Temple's inequality for a three-term power-law potential in three dimensions

(a) A particle in three dimensions has H = −∇² + V with V = r − 1/r + 4/r² (ħ²/2m = 1). E₀ is its lowest energy with angular momentum ℓ = 1. Enclose E₀ from the mean and variance of H in simple states, with a proved bound on the next level.
(b) As in (a), with V = r − 4/r + 4/r².
(c) As in (a), with V = r − 16/r + 4/r².

Bounds are rounded outwards (lower ones down, upper ones up), ρ is rounded down, and energy variances are rounded up. Gaps and percentages come from the rounded numbers as printed.

(a) Writing ψ = rYf(r), with Y a spherical harmonic, makes f a radial function in 5 dimensions, with ∇²f = f″ + 4f′/r and weight r⁴.

Let E₁ be the next level in this sector. The Kratzer potential V₀ = 4/r² − 12/r has levels eₙ = −36/(n + 3)². Since
  r(V − V₀ − 53/8) = r² − 53r/8 + 11 = (r − 53/16)² + 7/256 ≥ 0
min–max gives E₁ ≥ −9/4 + 53/8 = 35/8.

If E₁ ≥ ρ, then (H − E₀)(H − ρ) ≥ 0, so a state of mean energy η < ρ and variance σ² gives Temple's bounds η − σ²/(ρ − η) ≤ E₀ ≤ η. Take ρ = 35/8.

For f = φ = r² e^(−5r/3), (H + 25/9)f = (r + 37/(3r) − 6/r²)φ. Averaging over the normalized φ², ⟨rⁿ⁺¹⟩/⟨rⁿ⟩ = 3(n + 9)/10, so ⟨1/r⁴⟩ = 125/1701, ⟨1/r³⟩ = 125/1134, ⟨1/r²⟩ = 25/126, ⟨1/r⟩ = 5/12, ⟨r⟩ = 27/10 and ⟨r²⟩ = 81/10. Then
  (f, (H + 25/9)f) = ⟨r + 37/(3r) − 6/r²⟩ = 27/10 + 185/36 − 25/21 = 8377/1260
  ‖(H + 25/9)f‖² = ⟨r² + 74/3 − 12/r + 1369/(9r²) − 148/r³ + 36/r⁴⟩ = 81/10 + 74/3 − 5 + 34225/1134 − 9250/567 + 500/189 = 17933/405
so η = −25/9 + 8377/1260 = 4877/1260 and σ² = 17933/405 − (8377/1260)² < 0.0777. Thus E₀ ≥ 4877/1260 − 0.0777/(35/8 − 4877/1260) > 3.716.

So 3.716 ≤ E₀ ≤ 3.871, a gap of 11% of the height above the bottom of the well (1.37). Numerically (uncertified) E₀ ≈ 3.8506. On the same scale the lower bound misses it by 9.8%, and the upper by 1.5%. Weinstein's η − σ, which is first order in σ, gives only E₀ ≥ 3.591 for this state.

(b) The Kratzer potential V₀ = 4/r² − 12/r has levels eₙ = −36/(n + 3)². Since
  r(V − V₀ − 45/8) = r² − 45r/8 + 8 = (r − 45/16)² + 23/256 ≥ 0
min–max gives E₁ ≥ −9/4 + 45/8 = 27/8.

Take ρ = 27/8.

For f = φ = r e^(−3r/2), (H + 9/4)f = (r + 5/r)φ. Averaging over the normalized φ², ⟨rⁿ⁺¹⟩/⟨rⁿ⟩ = (n + 7)/3, so ⟨1/r²⟩ = 3/10, ⟨1/r⟩ = 1/2, ⟨r⟩ = 7/3 and ⟨r²⟩ = 56/9. Then
  (f, (H + 9/4)f) = ⟨r + 5/r⟩ = 7/3 + 5/2 = 29/6
  ‖(H + 9/4)f‖² = ⟨r² + 10 + 25/r²⟩ = 56/9 + 10 + 15/2 = 427/18
so η = −9/4 + 29/6 = 31/12 and σ² = 427/18 − (29/6)² = 13/36. Thus E₀ ≥ 31/12 − (13/36)/(27/8 − 31/12) = 485/228 > 2.127.

So 2.127 ≤ E₀ ≤ 2.584, a gap of 24% of the height above the bottom of the well (1.94). Numerically (uncertified) E₀ ≈ 2.5221. On the same scale the lower bound misses it by 20%, and the upper by 3.2%. Weinstein's η − σ, which is first order in σ, gives only E₀ ≥ 1.982 for this state.

(c) The Kratzer potential V₀ = 4/r² − 18/r has levels eₙ = −81/(n + 3)². Since
  r(V − V₀ − 14/5) = r² − 14r/5 + 2 = (r − 7/5)² + 1/25 ≥ 0
min–max gives E₁ ≥ −81/16 + 14/5 = −181/80.

Take ρ = −7/3.

For f = φ = r e^(−17r/6), (H + 289/36)f = (r + 1/r)φ. Averaging over the normalized φ², ⟨rⁿ⁺¹⟩/⟨rⁿ⟩ = 3(n + 7)/17, so ⟨1/r²⟩ = 289/270, ⟨1/r⟩ = 17/18, ⟨r⟩ = 21/17 and ⟨r²⟩ = 504/289. Then
  (f, (H + 289/36)f) = ⟨r + 1/r⟩ = 21/17 + 17/18 = 667/306
  ‖(H + 289/36)f‖² = ⟨r² + 2 + 1/r²⟩ = 504/289 + 2 + 289/270 = 375661/78030
so η = −289/36 + 667/306 = −1193/204 and σ² = 375661/78030 − (667/306)² < 0.0631. Thus E₀ ≥ −1193/204 − 0.0631/(−7/3 + 1193/204) > −5.8660.

So −5.8660 ≤ E₀ ≤ −5.8480, a gap of 0.19% of the height above the bottom of the well (9.65). Numerically (uncertified) E₀ ≈ −5.85614. On the same scale the lower bound misses it by 0.10%, and the upper by 0.084%. Weinstein's η − σ, which is first order in σ, gives only E₀ ≥ −6.0993 for this state.